Bounds from concavity in the two-orbital Hubbard model on the sawtooth chain at n = 9/4

Spin-½ electrons move on an infinite one-dimensional lattice with sites A and B in each cell. Each site i also has a second orbital, labelled i′. Each cell's bonds, with the far end's cell offset in brackets, are of two types:
  α (base): A–A(1)
  β (teeth): A–B, B–A(1)
Coordination numbers are 4 for A, and 2 for B.

  H = Σ_bonds [−t T_ij − t′ T_i′j′] + Σ_sites [U d_i + U₂ d_i′ + U′ n_i n_i′],

with T_ij = Σ_σ (c†_iσ c_jσ + h.c.), n_i = n_i↑ + n_i↓ and d_i = n_i↑ n_i↓. Here t = 1, t′ = 0.2, U = 4, U₂ = 4 and U′ = 4. There are n = 9/4 electrons per site, or 9/2 per cell, and e is the ground-state energy per site. What do energy bounds at other values of U₂ prove about w = ⟨∂H/∂U₂⟩ per site, in any ground state at U₂ = 4?

Bounds on e and w are rounded outwards (lower ones down, upper ones up). Gaps come from the printed numbers.

Here w = 0.5⟨d_i′ on A⟩ + 0.5⟨d_i′ on B⟩, averaged over equivalent terms. The ground state at U₂ = 4 is a trial state at any other U₂, so e(U₂) ≤ e(4) + (U₂ − 4)w. A lower bound at a larger U₂ therefore limits w from below, and one at a smaller U₂ from above.

Lower bounds come from Anderson's argument. In a symmetry-averaged state equivalent terms have equal means, so one cell of H − μ Σ (n_i + n_i′) has the same mean as any cluster operator h with the same total coefficient for each type of term. That mean is at least the lowest level of h over all particle numbers, or the sum of these if several clusters share h. The coefficients are optimized on the sites A0 B0 (I) and A0 A1 (II), and then on A0 B0 A1, in 0.3 s a point. Sites are named by position, so B1 is site B of cell 1. Upper bounds are from matrix-product states of bond dimension up to 56. The gap between the two is given relative to the energy that the upper bound gains over uncorrelated sites, filled at random so as to minimize just the on-site terms.

At U₂ = 4, with sites numbered from 1 as listed, the coefficients on two sites, at μ = 7.43, round to
  h on I = −2 T_12 − 0.4 T_1′2′ + 1.65 d_1 + 1.95 d_1′ + 4 d_2 + 4 d_2′ + 1.8 n_1 n_1′ + 4 n_2 n_2′ − 3.28 n_1 − 3.43 n_1′ − 7.43 n_2 − 7.43 n_2′.
  h on II = −T_12 − 0.2 T_1′2′ + 2.35(d_1 + d_2)/2 + 2.05(d_1′ + d_2′)/2 + 2.2(n_1 n_1′ + n_2 n_2′)/2 − 4.15(n_1 + n_2)/2 − 4(n_1′ + n_2′)/2.
With 0, 1, 2, … electrons the lowest levels are about 0.00, −8.24, −14.07, −17.21, −19.008, −19.008, −17.83, −14.00, −8.34 on I; 0.00, −3.08, −5.65, −6.89, −7.668, −7.665, −7.20, −5.40, −3.10 on II. The proved minima give e ≥ [−19.0085 − 7.6676 + 7.43 × 4.5]/2 ≥ 3.379. A separate certificate, not shown, has less rounded coefficients, and its own minima over all particle numbers give 3.380.

At U₂ = 8, the coefficients on two sites, at μ = 9.54, round to
  h on I = −2 T_12 − 0.4 T_1′2′ + 1.83 d_1 + 2.94 d_1′ + 4 d_2 + 8 d_2′ + 1.86 n_1 n_1′ + 4 n_2 n_2′ − 4.17 n_1 − 3.33 n_1′ − 9.54 n_2 − 9.54 n_2′.
  h on II = −T_12 − 0.2 T_1′2′ + 2.17(d_1 + d_2)/2 + 5.06(d_1′ + d_2′)/2 + 2.14(n_1 n_1′ + n_2 n_2′)/2 − 5.37(n_1 + n_2)/2 − 6.21(n_1′ + n_2′)/2.
The levels are about 0.00, −10.20, −17.60, −22.12, −23.932, −23.933, −22.86, −19.46, −12.95 on I; 0.00, −3.69, −6.90, −9.28, −11.041, −11.038, −10.56, −9.14, −7.37 on II. The proved minima give e ≥ [−23.9335 − 11.0410 + 9.54 × 4.5]/2 ≥ 3.977. A separate certificate with less rounded coefficients gives 3.978.

The table's other lower bounds, including all those on 3 sites, come from separate certificates that are not shown. Unless stated otherwise, what follows uses the better lower bound in each row.
U₂ | lower bound, 2 sites | lower bound, 3 sites | upper bound | uncorrelated sites | gap
0 | 1.188 | 1.190 | – | – | –
1 | 2.008 | 2.181 | – | – | –
2 | 2.647 | 3.032 | 3.285 | 4.000 | 35%
3 | 3.052 | 3.755 | – | – | –
4 | 3.380 | 4.440 | 4.896 | 6.000 | 41%
6 | 3.892 | 4.970 | – | – | –
8 | 3.978 | 4.983 | 5.138 | 6.000 | 18%
12 | 4.017 | 4.994 | – | – | –
16 | 4.034 | 4.999 | – | – | –

The chords from U₂ = 4 are:
  to 0: w ≤ (4.896 − 1.190)/4 ≤ 0.927
  to 1: w ≤ (4.896 − 2.181)/3 ≤ 0.905
  to 2: w ≤ (4.896 − 3.032)/2 ≤ 0.932
  to 3: w ≤ (4.896 − 3.755) ≤ 1.141
  to 6: w ≥ (4.970 − 4.896)/2 ≥ 0.037
  to 8: w ≥ (4.983 − 4.896)/4 ≥ 0.021
  to 12: w ≥ (4.994 − 4.896)/8 ≥ 0.012
  to 16: w ≥ (4.999 − 4.896)/12 ≥ 0.008
So 0.037 ≤ w ≤ 0.905, from U₂ = 6 and 1. The trial state has 0.261 (uncertified). With two sites the range is −0.072 to 0.927. The short chord to 3 is not the best, and over so small a step the gap 0.456 amounts to 0.46 in w.

At U₂ = 2 the best chords go to 4 and 0: w ≥ (4.440 − 3.285)/2 ≥ 0.577 and w ≤ (3.285 − 1.190)/2 ≤ 1.048, against 1.000 in the trial state.
At U₂ = 8 the best chords go to 16 and 6: w ≥ (4.999 − 5.138)/8 ≥ −0.018 and w ≤ (5.138 − 4.970)/2 ≤ 0.084, against 0.003 in the trial state.
Thus w falls by at least 0.493 from U₂ = 2 to 8. Concavity also fills in the table: e(5) is at least the average of 4.440 and 4.970, so at least 4.705, and at most 4.896 + 1 × (0.905) ≤ 5.801.